Replacing the long-range repulsion in a 12-dot piece of the triangular lattice by a short-range lower bound

The dots, with one orbital each, lie on a triangular grid:

   1           2
 3   4   5   6   7
       8       9
    10  11  12

The 17 nearest-neighbour bonds are 3–4–5–6–7, 10–11–12, 1–3, 1–4, 2–6, 2–7, 4–8, 5–8, 6–9, 7–9, 8–10, 8–11 and 9–12. The Hamiltonian is H = −t Σ hᵢⱼ + U Σ nᵢ↑nᵢ↓ + Σ Vᵢⱼnᵢnⱼ, where hᵢⱼ = Σσ (c†ᵢσ cⱼσ + h.c.) hops along a bond. Here t = 1 and U = 8, so energies are in units of t. The last sum has each pair of dots once. At r spacings apart, Vᵢⱼ is 3/r rounded to 0.01.

E₀ is the lowest energy of this finite extended Hubbard model with three electrons. How much of the repulsion can a short-range model keep, while staying below it as an operator?

Bounds are rounded outwards (lower ones down, upper ones up), and the uniform repulsion W is rounded down. Errors come from the printed numbers.

Up to one-body terms the repulsion is ½Σᵢⱼ Vᵢⱼnᵢnⱼ, with Vᵢᵢ = U. Some of its rows are:
dot 1: 8.00, 1.00, 3.00, 3.00, 1.73, 1.13, 0.83, 1.50, 0.87, 1.13, 1.00, 0.83
dot 2: 1.00, 8.00, 0.83, 1.13, 1.73, 3.00, 3.00, 1.13, 1.73, 0.83, 1.00, 1.13
dot 3: 3.00, 0.83, 8.00, 3.00, 1.50, 1.00, 0.75, 1.73, 0.83, 1.50, 1.13, 0.87
dot 4: 3.00, 1.13, 3.00, 8.00, 3.00, 1.50, 1.00, 3.00, 1.13, 1.73, 1.50, 1.13
dot 5: 1.73, 1.73, 1.50, 3.00, 8.00, 3.00, 1.50, 3.00, 1.73, 1.50, 1.73, 1.50
dot 6: 1.13, 3.00, 1.00, 1.50, 3.00, 8.00, 3.00, 1.73, 3.00, 1.13, 1.50, 1.73

Put xᵢ = nᵢ − ρᵢ, with ρ = (0.33, 0.21, 0.31, 0.31, 0.1, 0.25, 0.35, 0.26, 0.19, 0.25, 0.33, 0.11) rounded from the density of H's numerical ground state, so that Σxᵢ = 0; all eigenvalues below are on such neutral vectors. If V − W is positive semidefinite on them, dropping ½x·(V − W)x can only lower the energy. This is Onsager's argument, and it leaves the repulsion W and a one-body potential. The simpler model's ground state, tried in the full H, also gives an upper bound. A uniform on-site W can be as large as V's least eigenvalue, 3.876, whose charge pattern is (0.05, −0.22, −0.05, 0.05, −0.36, 0.48, 0.15, 0.29, −0.47, 0.03, −0.32, 0.39). With W = 3.87, the dropped term's mean in H's numerical ground state is spread over V's eigenvectors as follows.

eigenvalue v | ⟨x²⟩ along it | ½(v − 3.87)⟨x²⟩
3.876 | 0.2043 | 0.001
4.080 | 0.2695 | 0.028
4.262 | 0.2259 | 0.044
4.534 | 0.2694 | 0.089
4.951 | 0.3130 | 0.169
4.999 | 0.2711 | 0.153
5.523 | 0.2250 | 0.186
6.791 | 0.1744 | 0.255
7.596 | 0.1491 | 0.278
10.103 | 0.0694 | 0.216
12.267 | 0.0320 | 0.134

A small semidefinite program then chooses, for each of three ranges, a W that is positive semidefinite on neutral vectors and makes that mean nearly least, and V − W ⪰ 0 is checked exactly after rounding. The longest-ranged W is not shown. The table has each entry where some W isn't 0.

dot or pair | V | W on-site | W up to one bond
1 | 8.00 | 4.90 | 6.85
2 | 8.00 | 4.10 | 6.38
3 | 8.00 | 4.68 | 6.55
4 | 8.00 | 3.94 | 5.78
5 | 8.00 | 3.68 | 5.35
6 | 8.00 | 4.13 | 5.81
7 | 8.00 | 4.87 | 6.28
8 | 8.00 | 3.93 | 5.47
9 | 8.00 | 3.09 | 5.21
10 | 8.00 | 5.04 | 6.12
11 | 8.00 | 3.99 | 6.20
12 | 8.00 | 3.57 | 5.58
1–3 | 3.00 | 0 | 1.88
1–4 | 3.00 | 0 | 1.49
2–6 | 3.00 | 0 | 1.38
2–7 | 3.00 | 0 | 1.46
3–4 | 3.00 | 0 | 1.27
4–5 | 3.00 | 0 | 0.94
4–8 | 3.00 | 0 | 0.77
5–6 | 3.00 | 0 | 1.02
5–8 | 3.00 | 0 | 0.87
6–7 | 3.00 | 0 | 1.25
6–9 | 3.00 | 0 | 0.82
7–9 | 3.00 | 0 | 0.95
8–10 | 3.00 | 0 | 1.01
8–11 | 3.00 | 0 | 1.07
9–12 | 3.00 | 0 | 0.85
10–11 | 3.00 | 0 | 1.45
11–12 | 3.00 | 0 | 1.16

Each interacting model's energy is certified by Cholesky factorization in every spin sector, in about 0.05 s. The best determinant found gives −3.516, which is 0.116 above the last row's upper bound. Errors are measured from that bound, as shares of this correlation energy.

W | largest eigenvalue of V − W | dropped term's mean in H's state | Σ⟨nᵢ↑nᵢ↓⟩ in the simpler model | E₀ ≥ | E₀ ≤ | lower bound's error
none (Hartree) | 12.27 | 5.817 | 0.21 | −10.521 | −1.797 | 5939%
uniform on-site | 8.40 | 1.553 | 0.07 | −5.525 | −3.001 | 1632%
on-site | 8.05 | 1.140 | 0.07 | −5.228 | −2.893 | 1376%
up to one bond | 3.46 | 0.308 | 0.02 | −3.963 | −3.603 | 285%
up to two bonds | 1.94 | 0.148 | 0.02 | −3.785 | −3.628 | 132%
all of V | 0.00 | 0.000 | 0.01 | −3.633 | −3.632 | –

A lower bound loses the dropped mean plus whatever the simpler model gains by relaxing: in the row “on-site”, 1.140 + 0.456 = 1.596. Cutting V off in the fluctuations x, while keeping the one-body potential, isn't safe. Taking U alone or U and the bonds' Vᵢⱼ as W leaves least eigenvalues of −4.12 and −4.40 in V − W, and gives energies of about −0.734 and −3.409, both above E₀.